Three strictly correlated electrons in a dome-shaped dot with a dome-shaped core

In the continuous plane, three electrons have a density ρ that is the sum of a part ∝ (1 − r²/4)² for r < 2, holding 2, and a part ∝ (1 − r²/16)³ for r < 4, holding 1. Pairs at distance d repel with w = 1/d − 1/√(d² + 16). V is the least mean repulsion of any plan, a joint distribution of the 3 positions with density ρ.

Bounds on V are rounded outwards (lower ones down, upper ones up), and percentages come from the printed numbers unless stated otherwise.

A first bound uses only ∫r²ρ = 2·1 + 1·3.2 = 5.2. As Σ_{i<j} d² = 3Σ|r_i|² − |Σr_i|², the mean d² of the 3 pairs is at most 1·5.2 = 5.2, and since w is falling and convex in d², V is at least 3 times w at that d²: V ≥ 0.664.

Upper bounds. The mean number N(r) within r is 1, 2 at r = 0.817, 1.31. Cut ρ into 1200 thin annuli of equal weight, deal them into 400 equally likely configurations, optimize each one's angles and rotate it at random. Placing electrons at N(r) = t, 1 + t, 2 + t for 0 < t < 1 gives V ≤ 0.96239, the zigzag t, 2 − t, 2 + t gives 0.91348, and annealing the deal gives 0.90126 (2 s).

Lower bounds. Suppose w ≥ g = u(r) + u(r′) + Σ_{l≤L} K_l(r, r′) cos lθ at all radii and mutual angles θ, where each kernel K_l is positive semidefinite. Summed over all pairs and self-pairs, its term is a sum of squared multipole moments, which average at least those of ρ (zero for l > 0). So V ≥ 2∫ρu + ½∬ρρK₀ − ½Σ∫ρK_l(r, r). A semidefinite program finds g in 16 radial splines, and interval arithmetic checks it everywhere, lowering it slightly where needed. Gaps to the best plan are relative to its repulsion:
L | unknowns | V ≥ | gap | time | g at r = r′ = 1.1
0 | 136 | 0.75895 | 16% | 6 s | 0.235
1 | 272 | 0.90015 | 0.12% | 7 s | 0.382 + 0.167 cos θ
2 | 408 | no gain | 0.12% | 8 s | 0.382 + 0.166 cos θ
3 | 544 | no gain | 0.12% | 9 s | 0.382 + 0.166 cos θ
Terms of g under 0.0005 in size are left out.

So 0.90015 ≤ V ≤ 0.90126. What follows is uncertified. In the best plan, multipole fluctuations account for 21% of the unrounded gap (l = 0) and 20% (l = 1). The rest is any other l, w − g on the plan's pairs, and discretization.

The bound's derivative approximates the Kantorovich potential v = δV/δρ; a trap −v would balance the repulsion. The last three columns are averages over the best plan, for an electron at r and for the count within r:
r | N(r) | ρ | v − v(2.3) | outward force | distance to nearest neighbour | count's variance
0.34 | 0.20 | 0.53 | 0.858 | 0.42 | 1.5 | 0.16
0.61 | 0.60 | 0.47 | 0.727 | 0.53 | 1.4 | 0.24
0.77 | 0.90 | 0.42 | 0.640 | 0.55 | 1.5 | 0.38
0.91 | 1.19 | 0.37 | 0.563 | 0.55 | 1.6 | 0.26
1.1 | 1.59 | 0.30 | 0.461 | 0.53 | 1.7 | 0.34
1.2 | 1.79 | 0.26 | 0.409 | 0.51 | 1.7 | 0.59
1.4 | 2.14 | 0.18 | 0.312 | 0.46 | 1.7 | 0.49
1.6 | 2.41 | 0.11 | 0.226 | 0.41 | 1.7 | 0.36
2.3 | 2.80 | 0.024 | 0 | 0.25 | 2.5 | 0.16

How closely the rounded series for g follow w at r = r′ = 1.1:
θ | w | L = 1
15° | 3.233 | 0.543
30° | 1.509 | 0.527
45° | 0.943 | 0.500
60° | 0.668 | 0.466
75° | 0.510 | 0.425
90° | 0.410 | 0.382
105° | 0.344 | 0.339
120° | 0.299 | 0.299
150° | 0.250 | 0.237
180° | 0.235 | 0.215

Each program's dual is a relaxed pair distribution. In any plan 3 + 2⟨Σ_{i<j} cos lθ⟩ is a mean square, but these distributions need to keep it nonnegative only for l ≤ L:
l | L = 1 | plan
1 | 0.2 | 0.1
2 | 0.4 | 0.3
3 | 8 | 7
4 | 0.6 | 2.1
5 | 1.9 | 0.7
6 | 6 | 5

Some of the plan's configurations, as radii and angles from the outermost, with their repulsion before rounding:
1.6 at 0°, 1.5 at 129°, 0.24 at 247°: repulsion 0.866
1.4 at 0°, 1.4 at 119°, 0.42 at 241°: repulsion 0.937
1.3 at 0°, 1.3 at 116°, 0.55 at 239°: repulsion 0.982
2.6 at 0°, 0.73 at 102°, 0.67 at 262°: repulsion 0.785
2.7 at 0°, 0.77 at 104°, 0.63 at 264°: repulsion 0.782